48 + 2 unequal charges on the sphere S⁵ with the Riesz repulsion 1/r²

50 classical particles lie on the unit sphere in ℝ⁶: 48 of kind A with charge q = 1 and 2 of kind B with charge q = 3. A pair at chord distance r has the energy qq′ times 1/r². Enclose the lowest total energy E₀.

Bounds are rounded outwards (lower ones down, upper ones up). Unless stated otherwise, gaps come from the printed bounds, and shares of the gap are rounded so that they add up.

With t = x·y = 1 − r²/2, two unit charges have f(t) = 1/(2 − 2t). The zonal polynomials of S⁵ are P₁ = t, P₂ = (6t² − 1)/5, P₃ = (8t³ − 3t)/5, P₄ = (80t⁴ − 48t² + 3)/35, … By the addition theorem, Σ_ij z_i z_j P_k(t_ij) ≥ 0 for any weights z.

First take z = q. Then any h = Σ c_k P_k ≤ f with c₁, c₂, … ≥ 0 gives E₀ ≥ [2916c₀ − 66h(1)]/2, as Σq = 54 and Σq² = 66. That is the Delsarte–Yudin problem for M = 486/11 ≈ 44.182 equal particles. If their low multipoles vanished, a particle's partners would have Σ t^j = M⟨t^j⟩ − 1, with the uniform average ⟨t^j⟩, that is −1, 6.3636, −1, 1.7614, −1, 0.3807, … The best h of degree m touches f at the nodes t of their Gauss or Radau rule, with weights w, and proves 33 Σ w f. The table uses the unrounded t and w.
m | t (w) | f(t) | lower bound
1 | −0.023 (43.18) | 0.4887 | 696
2 | −1 (5.76), 0.127 (37.42) | 0.2500, 0.5728 | 754.9
3 | −0.453 (19.12), 0.318 (24.06) | 0.3441, 0.7337 | 799.6
4 | −1 (1.1), −0.345 (21.4), 0.362 (20.68) | 0.2500, 0.3717, 0.7839 | 806.51
5 | −0.914 (1.66), −0.326 (21.24), 0.367 (20.28) | 0.2613, 0.3771, 0.7894 | 806.98

A single h touches f at the same t for all pairs, whatever their charges. Instead give pairs of the kinds a and b their own h_ab = c_ab + Σ G_k[a, b] P_k ≤ f. If the matrices G_k are positive semidefinite, each multipole term T_k = ½ Σ_ij q_i q_j G_k[a_i, a_j] P_k(t_ij) is nonnegative, and E is a constant plus Σ_pairs qq′(f − h_ab) + Σ T_k. A certificate of degree 4, checked in interval arithmetic, is
h_AA = 0.61329 + 0.7531 P₁ + 0.6731 P₂ + 0.4565 P₃ + 0.1732 P₄
h_AB = 0.59893 + 0.6803 P₁ + 0.5372 P₂ + 0.2876 P₃ + 0.0696 P₄
h_BB = 0.58222 + 0.6146 P₁ + 0.4288 P₂ + 0.1812 P₃ + 0.028 P₄
The G_k pass an exact positivity test, with determinants 4.7×10⁻⁵, 4.1×10⁻⁵, 4.0×10⁻⁶, 5.4×10⁻⁶. The constant is qq′c_ab for each pair, less ½q² Σ_k G_k[a, a] for each particle:
E₀ ≥ 1128 × 0.61329 + 288 × 0.59893 + 9 × 0.58222 − 24 × 2.0559 − 9 × 1.2526 = 808.90794.

Semidefinite programs give the best certificates. The middle columns are the dual optimum's nearest shell with at least 0.05 partners, as t (partners), and are uncertified.
degree | A around A | A around B | B around B | lower bound | seconds
1 | −0.015 (47) | −0.053 (48) | −0.092 (1) | 696 | 0.05
2 | 0.141 (40.33) | 0.076 (44.59) | −1 (1) | 755.3 | 0.07
4 | 0.398 (21.04) | 0.224 (31.39) | −0.644 (1) | 808.93 | 0.1
5 | 0.415 (19.5) | 0.263 (26.15) | 0.09 (1) | 811.04 | 0.2
6 | 0.415 (19.5) | 0.263 (26.15) | 0.09 (1) | 811.04 | 0.2
10 | 0.415 (19.47) | 0.262 (26.24) | 0.091 (1) | 811.05 | 0.3
18 | 0.415 (19.47) | 0.262 (26.24) | 0.091 (1) | 811.05 | 0.7

The best of 800 numerical descents has its nearest pairs in these ranges (up to four in a row).
pairs | t (partners) | energy of all such pairs
A around A | 0.53 to −0.62 (44.58), −0.7 to −0.75 (0.96), −0.82 to −0.85 (1.17), −0.94 to −0.99 (0.29) | 655.91
A around B | 0.31 to 0.2 (26), 0.02 (1), −0.21 (1), −0.41 to −0.49 (19) | 151.91
B around B | 0.09 (1) | 4.93
So 811.05 ≤ E₀ ≤ 812.75. Relative to the correlation energy (the 137.3 saved over random positions), the gap is 4.2% with a single h of degree 5, and with matrices 85% at degree 1, 42% at 2, 2.8% at 4, 1.2% at 5, 1.2% at 6, 1.2% at 10 and 1.2% at 18.

From unrounded values, the last gap comes from f − h on AA pairs (54%), T₅ (20%), T₄ (9%), T₃ (7%) and other terms, each no larger (10% in all). In the degree-18 certificate, the top eigenvectors of G₁, G₂, …, times the charges, weight a B 2.66, 2.23, 1.65, 0.75, −0.52 times as much as an A, against the charge ratio 3.